Bounds on ground-state correlations in the Hubbard model on the chain at n = 3/4

Spin-½ electrons move on an infinite one-dimensional lattice. The bonds are j–(j+1). Each site has two bonds.

  H = −Σ_bonds t T_ij + Σ_sites U d_i,

with T_ij = Σ_σ (c†_iσ c_jσ + h.c.), n_i = n_i↑ + n_i↓ and d_i = n_i↑ n_i↓. Here t = 1 and U = 16. There are n = 3/4 electrons per site, and e is the ground-state energy per site. What can be proved about ⟨d_0⟩ and ⟨T_01⟩ and about other local means, in any ground state averaged over the translations and point symmetries of H?

Bounds and proved ranges are rounded outwards (lower ends down, upper ends up), and a tiny safety margin can shift even round values. Percentages and ratios come from the printed numbers.

Averaging also over spin rotations changes none of the means bounded here. The state's expectation values (moments) have the given density, and obey four more kinds of constraint. Minimizing and maximizing a mean over all symmetric moments that do so is a semidefinite program, whose dual certifies the range.

Positivity: ⟨O†O⟩ ≥ 0 for every O on one bond, and for all linear combinations of the following. Operators are taken from windows: those of radius 0 to 7, counted in bonds, around the site 0 hold 1, 3, 5, 7, 9, 11, 13 and 15 sites. The largest supplies c_i; b_i. That of radius 6 supplies S_i; {n_i, n_i²}; c_i c_i; c†_i c_j; c_i c_j; ñ_i c_j; S_i c_j; c†_i c_j c_j; S_i S_j. Here a pair i, j is a bond; ñ_i = n_i − 1; b_iσ = (2n_i,−σ − 1)c_iσ; S is the spin. Adjoints and all spin components are included. These involve 670 moments and give e ≥ −0.6264.

Energy: a ground state lies below every trial state. Uncorrelated sites, filled at random so as to minimize just the on-site terms, have energy 0. A Hartree–Fock state (local spins up to 0.38, a net spin of 0.38 per site) gives e ≤ −0.4501. Matrix-product states of bond dimension 16, 40 and 100 give e ≤ −0.5610, −0.5636 and −0.5641. So the moments' energy is held below −0.5641.

Stationarity: ⟨[H, O]⟩ = 0 for every number-conserving O. A search among O of low degree gave 16 independent equations with no new moments, raising the bound to −0.6205. An example follows. We write P_ij = c†_i↑ c†_i↓ c_j↓ c_j↑ + h.c., X_ij = Σ_σ (c†_iσ c_jσ + h.c.) n_i,−σ, Y_ij = Σ_σ (c†_iσ c_jσ + h.c.)(n_i,−σ − n_j,−σ)², S_ij = ½ c†_i σ c_j + h.c. (σ being the Pauli matrices) and R_kij = c†_k↑ c†_k↓ (c_i↓ c_j↑ + c_j↓ c_i↑) + h.c.
O = Σ_σ n_i,−σ c†_iσ c_jσ − h.c., with i = 2, j = 1, gives after merging equivalent terms
  4⟨d_1⟩ − ⟨n_1 n_2⟩ + 4⟨S_1·S_2⟩ + 2⟨P_12⟩ + 8⟨Y_12⟩ + ⟨X_02⟩ − 0.5⟨n_2 T_13⟩ + 2⟨S_2·S_13⟩ + ⟨R_213⟩ = 0.
From the best trial state's unrounded means these terms are about 0.027, −0.506, −0.921, 0.017, 1.807, 0.039, −0.072, −0.463 and 0.071, with sum −0.001. Without stationarity, the moments found at the lowest and highest ⟨d_0⟩ make it −1.50 and 1.47.

Stability: the state is a ground state of H − μN for some chemical potential μ, so ⟨O†[H − μN, O]⟩ ≥ 0. This is imposed for linear combinations of one-site operators from the window of radius 6. Since μ is unknown, they have to conserve N. For Hermitian O it is the sum rule ⟨[O, [H, O]]⟩ ≥ 0:
  O = d_0 gives 2⟨X_01⟩ ≥ 0;
  O = n_0 gives 2⟨T_01⟩ ≥ 0.

The table has the proved ranges as constraints are added, and then as some are weakened again.
constraints | ⟨d_0⟩ | ⟨T_01⟩ | seconds
single bonds and energy | 0.0002 to 0.0433 | 0.568 to 1.257 | <0.1
positivity and energy | 0.0006 to 0.0198 | 0.574 to 0.880 | 5
+ stationarity | 0.0031 to 0.0121 | 0.615 to 0.758 | 6
+ stability | 0.0031 to 0.0121 | 0.615 to 0.758 | 5
all four, with the mean-field ceiling −0.4501 | 0.0000 to 0.0209 | 0.450 to 0.784 | 5
no energy ceiling | 0.0000 to 0.3751 | −0.001 to 0.864 | 4
no energy ceiling and no stability | 0.0000 to 0.3751 | −0.834 to 0.864 | 5
For ⟨d_0⟩, stationarity narrows the range by 53%. With no ceiling it is 42 times as wide. For ⟨T_01⟩, stationarity narrows the range by 53%. With no ceiling it is 6.0 times as wide, and there stability cuts 49% of the range.

With all constraints, the proved ranges are these, beside uncertified values.
mean | bonds apart | proved range | best trial state | mean field
⟨d_0⟩ | 0 | 0.0031 to 0.0121 | 0.0067 | 0.0000
⟨T_01⟩ | 1 | 0.615 to 0.758 | 0.672 | 0.450
⟨T_02⟩ | 2 | −0.212 to 0.382 | 0.249 | −0.318
⟨T_03⟩ | 3 | −0.392 to 0.277 | −0.089 | 0.150
⟨T_04⟩ | 4 | −0.405 to 0.348 | −0.137 | 0.000
⟨S_0·S_1⟩ | 1 | −0.274 to −0.042 | −0.230 | 0.128
⟨S_0·S_2⟩ | 2 | −0.385 to 0.250 | −0.031 | 0.134
⟨S_0·S_3⟩ | 3 | −0.424 to 0.250 | 0.032 | 0.139
⟨S_0·S_4⟩ | 4 | −0.435 to 0.250 | −0.041 | 0.141
⟨n_0 n_1⟩ | 1 | 0.478 to 0.532 | 0.506 | 0.512
⟨n_0 n_2⟩ | 2 | 0.453 to 0.627 | 0.539 | 0.537
⟨n_0 n_3⟩ | 3 | 0.435 to 0.687 | 0.556 | 0.557
⟨n_0 n_4⟩ | 4 | 0.433 to 0.689 | 0.561 | 0.563
⟨P_01⟩ | 1 | −0.001 to 0.018 | 0.008 | 0.000
⟨P_02⟩ | 2 | −0.013 to 0.018 | 0.001 | 0.000
⟨P_03⟩ | 3 | −0.019 to 0.020 | −0.0003 | 0.000

The sign of the spin correlation is antiferromagnetic for ⟨S_0·S_1⟩, and left open for ⟨S_0·S_2⟩, ⟨S_0·S_3⟩ and ⟨S_0·S_4⟩. The ranges exclude the mean-field value of ⟨d_0⟩, ⟨T_01⟩, ⟨T_02⟩ and ⟨S_0·S_1⟩. The energy itself is known to 10% of the 0.5641 gained over the uncorrelated sites: −0.6205 ≤ e ≤ −0.5641.